An electron in an island with two mirror planes and 10 facets

In nm, the crystal is cut out by z ≥ 0, x ≤ 3, z ≤ 3, x + y ≤ 5 and x + z ≤ 4, with their images under sign changes of x and y. Bound the lowest eigenvalue λ of the continuum −∇² with hard walls, and the confinement energy 38.1λ/m meV for an effective mass of m = 0.13 electron masses.

Bounds are rounded outwards (lower ones down, upper ones up). Gaps, percentages and energies in meV come from the printed bounds.

facet | copies | corners | area | distance from (0, 0, 3/2) | copies×area/distance
z = 0 | 1 | (−3, −2, 0), (0, −5, 0), (3, −2, 0), (3, 2, 0), (0, 5, 0), (−3, 2, 0) | 42 | 3/2 | 28
x = 3 | 2 | (3, −2, 0), (3, 2, 0), (3, 2, 1), (3, −2, 1) | 4 | 3 | 8/3
z = 3 | 1 | (−1, −4, 3), (0, −5, 3), (1, −4, 3), (1, 4, 3), (0, 5, 3), (−1, 4, 3) | 18 | 3/2 | 12
x + y = 5 | 4 | (3, 2, 1), (3, 2, 0), (0, 5, 0), (0, 5, 3), (1, 4, 3) | 7√2 | 5√2/2 | 56/5
x + z = 4 | 2 | (3, −2, 1), (3, 2, 1), (1, 4, 3), (1, −4, 3) | 12√2 | 5√2/4 | 96/5

The volume is 21 + 8 + 9 + 140/3 + 20 = 314/3, and a ball of that volume has a lower level (Faber–Krahn), so λ ≥ 1.154. A trial state that is constant on scaled copies of the surface gives λ ≤ π²Σ(area/distance)/(3×volume) ≈ π²×73.067/(3×104.67), at most 2.297.

The section at height z has the area S = 42 for 0 ≤ z ≤ 1 and 48 − 4z − 2z² for 1 ≤ z ≤ 3. By Faber–Krahn in the plane it costs at least V = (2.4048255…)²π/S, so the lowest level of −f″ + Vf is a lower bound. With each slab's least V, integrate −f″ + Vf = 1.58f downwards from f(3) = 0:

down to z | largest S | V ≥ | −f′/f
2.8 | 21.12 | 0.860 | 4.95
2.6 | 24.08 | 0.754 | 2.39
2.4 | 26.88 | 0.675 | 1.49
2.2 | 29.52 | 0.615 | 0.993
2 | 32.00 | 0.567 | 0.655
1.8 | 34.32 | 0.529 | 0.390
1.6 | 36.48 | 0.498 | 0.158
1.4 | 38.48 | 0.472 | −0.065
1.2 | 40.32 | 0.450 | −0.298
1 | 42.00 | 0.432 | −0.565
0.8 | 42.00 | 0.432 | −0.902
0.6 | 42.00 | 0.432 | −1.39
0.4 | 42.00 | 0.432 | −2.26
0.2 | 42.00 | 0.432 | −4.62
0 | 42.00 | 0.432 | −78

With no node, λ ≥ 1.58. Among states even under x → −x and y → −y, Liu's Crouzeix–Raviart bound (10968 faces) puts the first two levels above 1.63 and 2.52. Given the second, Lehmann–Goerisch turns each Ritz upper bound into a lower one, here with polynomials on 76 tetrahedra:

degree | functions | lower | upper | gap/upper | time
2 | 91 | 1.72 | 1.88 | 8.5% | 20 ms
3 | 316 | 1.8240 | 1.8309 | 0.38% | 50 ms
4 | 762 | 1.82846 | 1.82920 | 0.040% | 0.1 s
6 | 2621 | 1.828960 | 1.829039 | 0.0043% | 0.7 s

With 1.828960 ≤ λ ≤ 1.829039, the energy is 536.025 to 536.050 meV, of which Faber–Krahn proves 63% and the slices 86%. The lowest level that is odd under x → −x lies in [3.3174, 3.3271], by the same method, so it is 436.2 to 439.1 meV higher. The lowest level that is odd under y → −y lies in [2.29854, 2.29945], by the same method, so it is 137.59 to 137.89 meV higher.